Zero-point energy of ²⁰⁹Bi¹²⁷I from local energies

The ³Σ⁻ state of ²⁰⁹Bi¹²⁷I, not rotating and with electron spin ignored, is modelled in cm⁻¹ on the whole line by

H = −0.3074 d²/dx² + V, V = 23780y² − 1000y³ + 800y⁴, y = 1 − e⁻ˣ < 1.

Here x = 1.2(r − 2.812) for a bond length r in Å, and the reduced mass 78.957 u gives the kinetic coefficient K = 0.3074. V was fitted to CCSD(T)/def2-TZVPP energies from 2.57 to 3.13 Å (rms error 0.4 cm⁻¹ about its unrounded minimum) and made to keep a single well outside that range; the rounded numbers define H.

Enclose the lowest eigenvalue E₀, and test the spectroscopic formulas for ²⁰⁹Bi¹²⁷I against it. All claims are about this model, not about experiment.

Bounds, including any figure marked "at least", are rounded outwards (lower ones down, upper ones up). Slacks and percentages come from the printed numbers.

Expanding, V = 23780(x² − 1.042x³ + 0.6801x⁴ + …). Perturbation theory then gives levels Y₀₀ + ωₑ(v + ½) − ωₑxₑ(v + ½)², with ωₑ = 2√(0.3074·23780) = 170.9967485, ωₑxₑ = 0.3122973 and Dunham's constant Y₀₀ = 0.0053750.

A Morse curve D(y − η)² has levels (2v + 1)√(KD)(1 − η) − K(v + ½)². With D = 23467.5 and η = 0, V minus that curve is about 312.5y² − 1000y³ + 800y⁴, which is at least −0.0001 (lowest at y = 0.000). So

E₀ ≥ √(0.3074·23467.5) − 0.3074/4 − 0.0001 ≥ 84.857.

For A = d/dx + W(y), H = K A†A + U with U = V − KW² + K(1 − y)dW/dy, so E₀ ≥ min U. A linear W repeats the Morse comparison. A term wy² in W would cancel the −1000y³ at w ≈ −5.85, and keeps U bounded below for |w| < √(800/0.3074) = 51.0. Take

W = −0.52102 + 278.16y − 5.85y²,
U ≈ 85.42294 − 0.001892y − 2.733y² + 0.4247y³ + 789.5y⁴.

U has minima 85.42062 at y = −0.042 and 85.42052 at y = 0.042, so E₀ ≥ 85.4205. That removes 99% of the Morse bound's slack. It is still 0.0052 under the best upper bound below, 85.42566268. In an uncertified grid solution the discarded K⟨A†A⟩ accounts for under 10⁻⁵ cm⁻¹, and the rest is the mean of U above the bound.

From above, take φ = exp(−277.67x − 278.2e⁻ˣ). Integrating by parts, 556.4⟨yⁿ⁺¹⟩ = (1.06 − n)⟨yⁿ⟩ + n⟨yⁿ⁻¹⟩, so ⟨y⟩ = 0.001905, ⟨y²⟩ = 0.00179747359, ⟨y³⟩ = 3.8113×10⁻⁶ and ⟨y⁴⟩ = 9.6783×10⁻⁶. The kinetic energy is 0.3074·277.67/2, and

E₀ ≤ ⟨H⟩ ≈ 42.6778790 + 42.7439220 − 0.0038113 + 0.0077427, at most 85.425733.

The local energy Hφ/φ ≈ 85.4323 + 5.131y − 11.3y² − 1000y³ + 800y⁴ has variance σ² = 0.035944. Also V ≥ 23460y², which puts E₁ above 254. Temple's inequality, E₀ ≥ ⟨H⟩ − σ²/(E₁ − ⟨H⟩), then lowers ⟨H⟩ by 0.035944/(254 − 85.425733) ≈ 0.0002132, to E₀ ≥ 85.425519.

Now multiply φ by a polynomial F(y). Any positive ψ gives Barta's bound E₀ ≥ min Hψ/ψ, which is the factorization with W = −ψ′/ψ; a linear program chooses F for it. Temple's bound uses the F of lowest energy (Ritz's). Each slack is the distance below 85.42566268, relative to the anharmonic shift |E₀ − ωₑ/2| = 0.0727.

degree ≤ | Barta | slack | Temple | slack | Ritz (upper) | time
0 | −125.726 | 290000% | 85.425519 | 0.20% | 85.425733 | 200 ms
2 | barely better | – | 85.42552 | 0.20% | 85.425732 | 400 ms
4 | −120.734 | 284000% | 85.42566266 | 2.8×10⁻⁵% | 85.42566268 | 600 ms
6 | none better | – | 85.42566267 | 1.4×10⁻⁵% | 85.42566268 | 900 ms
8 | none better | – | 85.42566267 | 1.4×10⁻⁵% | 85.42566268 | 1.8 s

As x → ∞ (y → 1) the local energy tends to V(1) − Kp² = 23580 − 0.3074·277.67² = −120.73332386 for every F that is positive at y = 1, because φ decays faster than the true state. No Barta bound of this form can pass that value.

No Barta bound in the table passes Temple's for φ alone. For ²⁰⁹Bi¹²⁷I the best enclosure is 85.42566267 ≤ E₀ ≤ 85.42566268 cm⁻¹. Hence ωₑ/2 = 85.4984 is too high by at least 0.072, ωₑ/2 − ωₑxₑ/4 = 85.42030 is too low by at least 0.0053 and ωₑ/2 − ωₑxₑ/4 + Y₀₀ = 85.4256749 is too high by at least 1.2×10⁻⁵.

Gaps and ratios use the printed bounds unless stated. Intermediate decimals and uncertified values are each rounded from full precision. The final lower bound is the table's at degree 6, and the worked certificates are lower rungs.